The 4dδ level of OB¹²⁺ at R = 1.2 bohr

An electron in ℝ³ has H = −½Δ − 8/r_A − 5/r_B in atomic units, with A and B fixed 1.2 apart. In ξ = (r_A+r_B)/1.2 and η = (r_B−r_A)/1.2, 4dδ has axial angular momentum m = 2, one node in ξ and no node in η. We enclose the 4dδ eigenvalue E.

Bounds are rounded outwards (lower ones down, upper ones up). Gaps and percentages come from the printed numbers, unless stated otherwise.

At R = 0 the level is the 4d state of charge 13, at −169/32. At large R, 4dδ becomes A's n = 4 parabolic state with n₁ = 1, n₂ = 0, at −2.

With E = −(25/18)p², 2r_Ar_B(H−E) splits into
X = −∂(ξ²−1)∂ + 4/(ξ²−1) + p²(ξ²−1) − 15.6ξ on ξ > 1 and Y = −∂(1−η²)∂ + 4/(1−η²) + p²(1−η²) − 3.6η on |η| < 1.
Let α be X's second eigenvalue, and β Y's lowest. Both grow with p, and they cancel at the p of 4dδ. So any p and λ with α ≥ λ ≥ −β prove E ≥ −(25/18)p², and the reverse inequalities prove the reverse.

For a lower bound take p = 1.76 and λ = −8.1, and put ν = 15.6/2p = 195/44 and x = 3.52(ξ−1). Expand in Laguerre functions, f = x e^(−x/2) Σ cₖLₖ⁽²⁾(x), whose squared norms go as the binomials C(k+2,2). X is the diagonal 7.04(k+3/2) − ν(ν−1) − 15.6, plus D†D with D = x d/dx + x/2 − 151/44, minus 7.04/(x+7.04). D†D is a sum of squares that link neighbouring k. The last term is −1 plus more squares, since f²x/(x+7.04) is the minimum of (f−d)² + xd²/7.04 over a second series d with coefficients dₖ. Dropping the squares that reach k ≥ 3 can only lower X + 8.1. It leaves a diagonal tail ≥ 7.97 and this form, exact in the proof and rounded here:
−13.15c₀² − 18.33c₁² + 5.585c₂² + (2.432c₀ + 3c₁)² + 3(1.432c₁ + 4c₂)² + (c₀ − d₀)² + 3(c₁ − d₁)² + 6(c₂ − d₂)² + 0.4261(d₀ − d₁)² + 1.705(d₁ − d₂)².
Gaussian elimination, here and below on the exact form, gives the pivots 1.43 (d₀), −6.94 (c₀), 5.02 (d₁), 5.31 (c₁), 6.89 (d₂), 3.14 (c₂). Each negative one counts an eigenvalue under λ, and with one negative pivot, α ≥ −8.1.

On series Σ (2l+1)uₗPₗ⁽²⁾(η) of associated Legendre functions, Y − 8.1 has the form Σ C(l+2,4)[(2l+1)(l²+l−11.7)uₗ² + 3.6(l+3)(uₗ−uₗ₊₁)² + 3.0976(l+3)(l+4)(uₗ−uₗ₊₂)²/(2l+3)]. Dropping the squares that reach l ≥ 6 leaves a tail ≥ 30.3 and this symmetric 4×4 band matrix:
l | diagonal | to l+1 | to l+2 | pivot
2 | 2.775 | −18 | −13.28 | 2.78
3 | 208.8 | −108 | −72.28 | 92.0
4 | 1620 | −378 | – | 1147
5 | 7496 | – | – | 7194
With no negative pivot, β ≥ 8.1 and E ≥ −(25/18)(1.76)² ≥ −4.303.

For an upper bound keep every square, but set the coefficients with k ≥ 3 or l ≥ 6 to zero, which can only raise α and β. At p = 1.74, λ = −8.3 and ν = 130/29, X + 8.3 gives
−13.47c₀² − 19.54c₁² + 2.686c₂² + (2.483c₀ + 3c₁)² + 3(1.483c₁ + 4c₂)² + 6(0.4828c₂)² + (c₀ − d₀)² + 3(c₁ − d₁)² + 6(c₂ − d₂)² + 0.4310(d₀ − d₁)² + 1.724(d₁ − d₂)² + 4.310d₂²,
with pivots 1.43 (d₀), −7.01 (c₀), 5.04 (d₁), 4.79 (c₁), 11.2 (d₂), −8.32 (c₂), so α < −8.3. Y − 8.3 gives Σ C(l+2,4)[(2l+1)(l²+l−11.9)uₗ² + 3.6(l+3)(uₗ−uₗ₊₁)² + 3.0276(l+3)(l+4)(uₗ−uₗ₊₂)²/(2l+3)], which is about −4.3 at (u₂, u₃, u₄, u₅) = (9, 1, 0, 0). So β < 8.3 and E < −4.205.

Keeping N Laguerre and L Legendre terms, and tuning p, gives these bounds on E. The spreads are the distances between the two bounds on α, and on β, at the true p.
N | L | α spread | β spread | lower | upper | gap/(−E) | time
0 | 0 | – | – | −7.12 | none | – | 9 ms
3 | 2 | 0.03 | 3 | −4.92 | −4.23 | 16% | 10 ms
3 | 4 | 0.03 | 0.009 | −4.2583 | −4.2505 | 0.18% | 8 ms
4 | 6 | 0.0002 | 5×10⁻⁶ | −4.253640 | −4.253592 | 0.0011% | 8 ms
5 | 6 | 8×10⁻⁶ | 5×10⁻⁶ | −4.2536161 | −4.2536135 | 6.1×10⁻⁵% | 10 ms
6 | 8 | 5×10⁻⁷ | 9×10⁻¹⁰ | −4.253614340 | −4.253614241 | 2.3×10⁻⁶% | 9 ms
The first row, with no squares, solves 10p + 7.8/p − 60.84/p² = 14.2. With long cuts but one whole group of squares omitted, the bound is −5.27 without D†D (24% too low), −4.93 without 3.6(1−η) (16% too low), −4.86 without p²(1−η²) (14% too low) and −4.323 without the differences of the dₖ (1.6% too low).

Uncertified, the eigenfunctions of X and Y for 4dδ have ⟨ξ⟩ = 2.449, ⟨ξ²⟩ = 7.389, ⟨η⟩ = 0.195 and ⟨η²⟩ = 0.178. So ⟨1/r_A⟩ = (5/3)(2.449 + 0.195)/(7.389 − 0.178) = 0.611, ⟨1/r_B⟩ = (5/3)(2.449 − 0.195)/(7.389 − 0.178) = 0.521. Their unrounded values give ⟨−½Δ⟩ = 3.24 and, by the virial theorem, dE/dR = 0.84.

Stretching OB¹²⁺ in 4dδ, cuts that reach a gap of 0.01% before rounding give:
R | p | N | L | E
0.6 | 0.93 | 4 | 4 | [−4.8302, −4.8300]
1.2 | 1.8 | 4 | 5 | [−4.2537, −4.2535]
2 | 2.7 | 4 | 6 | [−3.7024, −3.7023]
3 | 3.8 | 4 | 7 | [−3.2770, −3.2768]
5 | 6.0 | 4 | 9 | [−2.8471, −2.8468]
10 | 11 | 4 | 13 | [−2.4604, −2.4602]